The binding threshold of a well with an algebraic tail in three dimensions

(a) A particle in three dimensions has H = −∇² + V with V = gP and P = 1/(1 + r²) − (5/2)/(1 + r²)² (ħ²/2m = 1). Enclose the coupling g* > 0 above which it has a negative level.
(b) As in (a), with P = 1/(1 + r²) − 3/(1 + r²)².
(c) As in (a), with P = 1/(1 + r²) − 5/(1 + r²)².

Bounds are rounded outwards (lower ones down, upper ones up). Gaps and percentages come from the rounded numbers as printed.

(a) A lowest bound state would be nodeless, and so lie among radial states. Here ∇²ψ = ψ″ + 2ψ′/r, with weight r². Put y = 1/(1 + r²) ∈ (0, 1], so that y′ = −2ry², r² = 1/y − 1 and P = y − 5y²/2. For real W(r), integrating ‖ψ′ + Wψ‖² by parts gives H = A†A + U, with A = d/dr + W and U = V + div W − W², where div W = W′ + 2W/r. As A†A ≥ 0, H ≥ inf U, and a number lies under U if the difference can be written with no negative term. If U ≥ 0 at some g, nothing binds there or at any smaller g.

At g = 23/4, W = 23ry/8 has
  div W = 23y/8 + 23y²/4 and W² = 529y/64 − 529y²/64
  U = 23y/64 − 23y²/64 = (23/64)y(1 − y) ≥ 0
so g* ≥ 23/4.

Take ψ = φ = y^(3/2). Averaging over the normalized φ², ⟨yⁿ⁺¹⟩/⟨yⁿ⟩ = (2n + 3)/(2(n + 3)), so ⟨y⟩ = 1/2 and ⟨y²⟩ = 5/16. Then
  kinetic = ⟨9y − 9y²⟩ = 9/2 − 45/16 = 27/16
  potential/g = ⟨y − 5y²/2⟩ = 1/2 − 25/32 = −9/32
so it binds once g > (27/16)/(9/32) = 6, and g* ≤ 6.

So 5.750 ≤ g* ≤ 6.000, a gap of 4.2% of g* itself. Numerically (uncertified) g* ≈ 6.0000. On the same scale the lower bound misses it by 4.2%, and the upper by under 0.01%.

(b) Put y = 1/(1 + r²) ∈ (0, 1], so that y′ = −2ry², r² = 1/y − 1 and P = y − 3y².

At g = 11/3, W = 49ry/20 has
  div W = 49y/20 + 49y²/10 and W² = 2401y/400 − 2401y²/400
  U = 137y/1200 − 39y²/400 = y(137/1200 − 39y/400) ≥ 0
so g* ≥ 11/3.

Take ψ = φ = y^(5/4). Averaging over the normalized φ², ⟨yⁿ⁺¹⟩/⟨yⁿ⟩ = 2(n + 1)/(2n + 5), so ⟨y⟩ = 2/5 and ⟨y²⟩ = 8/35. Then
  kinetic = ⟨25y/4 − 25y²/4⟩ = 5/2 − 10/7 = 15/14
  potential/g = ⟨y − 3y²⟩ = 2/5 − 24/35 = −2/7
so it binds once g > (15/14)/(2/7) = 15/4, and g* ≤ 15/4 = 3.75.

So 3.666 ≤ g* ≤ 3.750, a gap of 2.2% of g* itself. Numerically (uncertified) g* ≈ 3.7500. On the same scale the lower bound misses it by 2.2%, and the upper by under 0.01%.

(c) Put y = 1/(1 + r²) ∈ (0, 1], so that y′ = −2ry², r² = 1/y − 1 and P = y − 5y².

At g = 5/4, W = 5ry/3 has
  div W = 5y/3 + 10y²/3 and W² = 25y/9 − 25y²/9
  U = 5y/36 − 5y²/36 = (5/36)y(1 − y) ≥ 0
so g* ≥ 5/4.

Take ψ = φ = y^(7/8). Averaging over the normalized φ², ⟨yⁿ⁺¹⟩/⟨yⁿ⟩ = (4n + 1)/(4n + 7), so ⟨y⟩ = 1/7 and ⟨y²⟩ = 5/77. Then
  kinetic = ⟨49y/16 − 49y²/16⟩ = 7/16 − 35/176 = 21/88
  potential/g = ⟨y − 5y²⟩ = 1/7 − 25/77 = −2/11
so it binds once g > (21/88)/(2/11) = 21/16, and g* ≤ 21/16 < 1.313.

So 1.250 ≤ g* ≤ 1.313, a gap of 4.8% of g* itself. Numerically (uncertified) g* ≈ 1.3125. On the same scale the lower bound misses it by 4.8%, and the upper by 0.038%.